Positive operators on three qubits: is AB + BA ≥ 0?

X, Y, Z are Pauli matrices, and a string is a product of them. Show that A and B are nonnegative, and decide whether AB + BA ≥ 0, as it would be for numbers.
  (a) A = 5 − 2X₂ + 2Z₃ + 2Y₂Y₃; B = 4 + X₂ + 3Z₁Z₂
  (b) A = 6 − 3X₂ + Z₃ − 3Y₂Y₃; B = 3 − X₂ − 2Z₁Z₂
  (c) A = 6 + X₂ + 2Z₃ + 4Y₂Y₃; B = 5 + X₂ + 4Z₁Z₂
  (d) A = 6 + 4X₂ + Z₃ − Y₂Y₃; B = 4 + 3X₂ − 2Z₁Z₂

Bounds are rounded outwards (lower ones down, upper ones up).

(a) A sum Σ aP of mutually anticommuting strings squares to Σ a², so it is at least −√(Σ a²). Splitting the terms into such groups,
  2Z₃ + 2Y₂Y₃ ≥ −√(4 + 4) = −2√2
  −2X₂ ≥ −2
and A ≥ 3 − 2√2 ≥ 0.17. Likewise
  X₂ + 3Z₁Z₂ ≥ −√(1 + 9) = −√10
and B ≥ 4 − √10 ≥ 0.83. If A and B commuted, that would settle it. But AB − BA = 12iZ₁Y₂ − 4iZ₂Y₃ + 12iZ₁X₂Y₃.

Anticommuting pairs drop out of the symmetric product: AB + BA = 36 − 6X₂ + 4X₂Z₃ + 12Z₁Z₂Z₃ + 16Z₃ + 16Y₂Y₃ + 30Z₁Z₂. The question is whether M = AB + BA = 36 + 2H is nonnegative, where H = −3X₂ + 2X₂Z₃ + 6Z₁Z₂Z₃ + 8Z₃ + 8Y₂Y₃ + 15Z₁Z₂.

Take the state (unnormalized, with Z = 1 on ↑):
  |↑↓↓⟩ + 2|↓↑↑⟩ + 6|↓↑↓⟩ − |↓↓↑⟩ + 2|↓↓↓⟩ on sites 1, 2 and 3, with ⟨X₂⟩ = 10/23, ⟨Z₃⟩ = ⟨Z₁Z₂⟩ = −18/23, ⟨X₂Z₃⟩ = −14/23, ⟨Y₂Y₃⟩ = −10/23, ⟨Z₁Z₂Z₃⟩ = 15/23
This gives ⟨H⟩ = −3·(10/23) + 2·(−14/23) + 6·(15/23) + 8·(−18/23) + 8·(−10/23) + 15·(−18/23) = −462/23 ≤ −20.0869. Then ⟨M⟩ = 36 + 2·(−462/23) = −96/23 ≤ −4.1739, so the inequality is false. M's least eigenvalue (uncertified) is about −4.392.

(b) Grouping the terms,
  −3X₂ − 3Y₂Y₃ ≥ −√(9 + 9) = −3√2
  Z₃ ≥ −1
and A ≥ 5 − 3√2 ≥ 0.75. Likewise
  −X₂ − 2Z₁Z₂ ≥ −√(1 + 4) = −√5
and B ≥ 3 − √5 ≥ 0.76. But AB − BA = −12iZ₁Y₂ − 6iZ₂Y₃ + 12iZ₁X₂Y₃.

Now AB + BA = 42 − 30X₂ − 2X₂Z₃ − 4Z₁Z₂Z₃ + 6Z₃ − 18Y₂Y₃ − 24Z₁Z₂. The question is whether M = AB + BA = 42 + 2H is nonnegative, where H = −15X₂ − X₂Z₃ − 2Z₁Z₂Z₃ + 3Z₃ − 9Y₂Y₃ − 12Z₁Z₂.

Take the state:
  |↑↑↑⟩ − 3|↑↑↓⟩ − 2|↑↓↓⟩ + 3|↓↑↓⟩ + 2|↓↓↑⟩ + 5|↓↓↓⟩ on sites 1, 2 and 3, with ⟨X₂⟩ = 21/26, ⟨Z₃⟩ = ⟨X₂Z₃⟩ = −21/26, ⟨Z₁Z₂⟩ = 1/2, ⟨Y₂Y₃⟩ = 4/13, ⟨Z₁Z₂Z₃⟩ = −4/13
This gives ⟨H⟩ = −15·(21/26) + 21/26 − 2·(−4/13) + 3·(−21/26) − 9·(4/13) − 12·(1/2) = −569/26 ≤ −21.8846. Then ⟨M⟩ = 42 + 2·(−569/26) = −23/13 ≤ −1.7692, so the inequality is false. M's least eigenvalue is about −2.125.

(c) Grouping the terms,
  2Z₃ + 4Y₂Y₃ ≥ −√(4 + 16) = −2√5
  X₂ ≥ −1
and A ≥ 5 − 2√5 ≥ 0.52. Likewise
  X₂ + 4Z₁Z₂ ≥ −√(1 + 16) = −√17
and B ≥ 5 − √17 ≥ 0.87. But AB − BA = −8iZ₁Y₂ − 8iZ₂Y₃ + 32iZ₁X₂Y₃.

Now AB + BA = 62 + 22X₂ + 4X₂Z₃ + 16Z₁Z₂Z₃ + 20Z₃ + 40Y₂Y₃ + 48Z₁Z₂. The question is whether M = AB + BA = 62 + 2H is nonnegative, where H = 11X₂ + 2X₂Z₃ + 8Z₁Z₂Z₃ + 10Z₃ + 20Y₂Y₃ + 24Z₁Z₂.

Take the state:
  2|↑↑↓⟩ − 3|↑↓↑⟩ − 2|↑↓↓⟩ on sites 1, 2 and 3, with ⟨X₂⟩ = −8/17, ⟨Z₃⟩ = 1/17, ⟨Z₁Z₂⟩ = ⟨Z₁Z₂Z₃⟩ = −9/17, ⟨X₂Z₃⟩ = 8/17, ⟨Y₂Y₃⟩ = −12/17
This gives ⟨H⟩ = 11·(−8/17) + 2·(8/17) + 8·(−9/17) + 10·(1/17) + 20·(−12/17) + 24·(−9/17) = −590/17 ≤ −34.7058. Then ⟨M⟩ = 62 + 2·(−590/17) = −126/17 ≤ −7.4117, so the inequality is false. M's least eigenvalue is about −7.448.

(d) Grouping the terms,
  4X₂ − Y₂Y₃ ≥ −√(16 + 1) = −√17
  Z₃ ≥ −1
and A ≥ 5 − √17 ≥ 0.87. Likewise
  3X₂ − 2Z₁Z₂ ≥ −√(9 + 4) = −√13
and B ≥ 4 − √13 ≥ 0.39. But AB − BA = 16iZ₁Y₂ + 6iZ₂Y₃ + 4iZ₁X₂Y₃.

Now AB + BA = 72 + 68X₂ + 6X₂Z₃ − 4Z₁Z₂Z₃ + 8Z₃ − 8Y₂Y₃ − 24Z₁Z₂. The question is whether M = AB + BA = 72 + 2H is nonnegative, where H = 34X₂ + 3X₂Z₃ − 2Z₁Z₂Z₃ + 4Z₃ − 4Y₂Y₃ − 12Z₁Z₂.

Take the state:
  |↑↑↑⟩ + 7|↑↑↓⟩ − 5|↑↓↓⟩ on sites 1, 2 and 3, with ⟨X₂⟩ = −14/15, ⟨Z₃⟩ = −73/75, ⟨Z₁Z₂⟩ = 1/3, ⟨X₂Z₃⟩ = 14/15, ⟨Y₂Y₃⟩ = 2/15, ⟨Z₁Z₂Z₃⟩ = −23/75
This gives ⟨H⟩ = 34·(−14/15) + 3·(14/15) − 2·(−23/75) + 4·(−73/75) − 4·(2/15) − 12·(1/3) = −2756/75 ≤ −36.7466. Then ⟨M⟩ = 72 + 2·(−2756/75) = −112/75 ≤ −1.4933, so the inequality is false. M's least eigenvalue is about −1.564.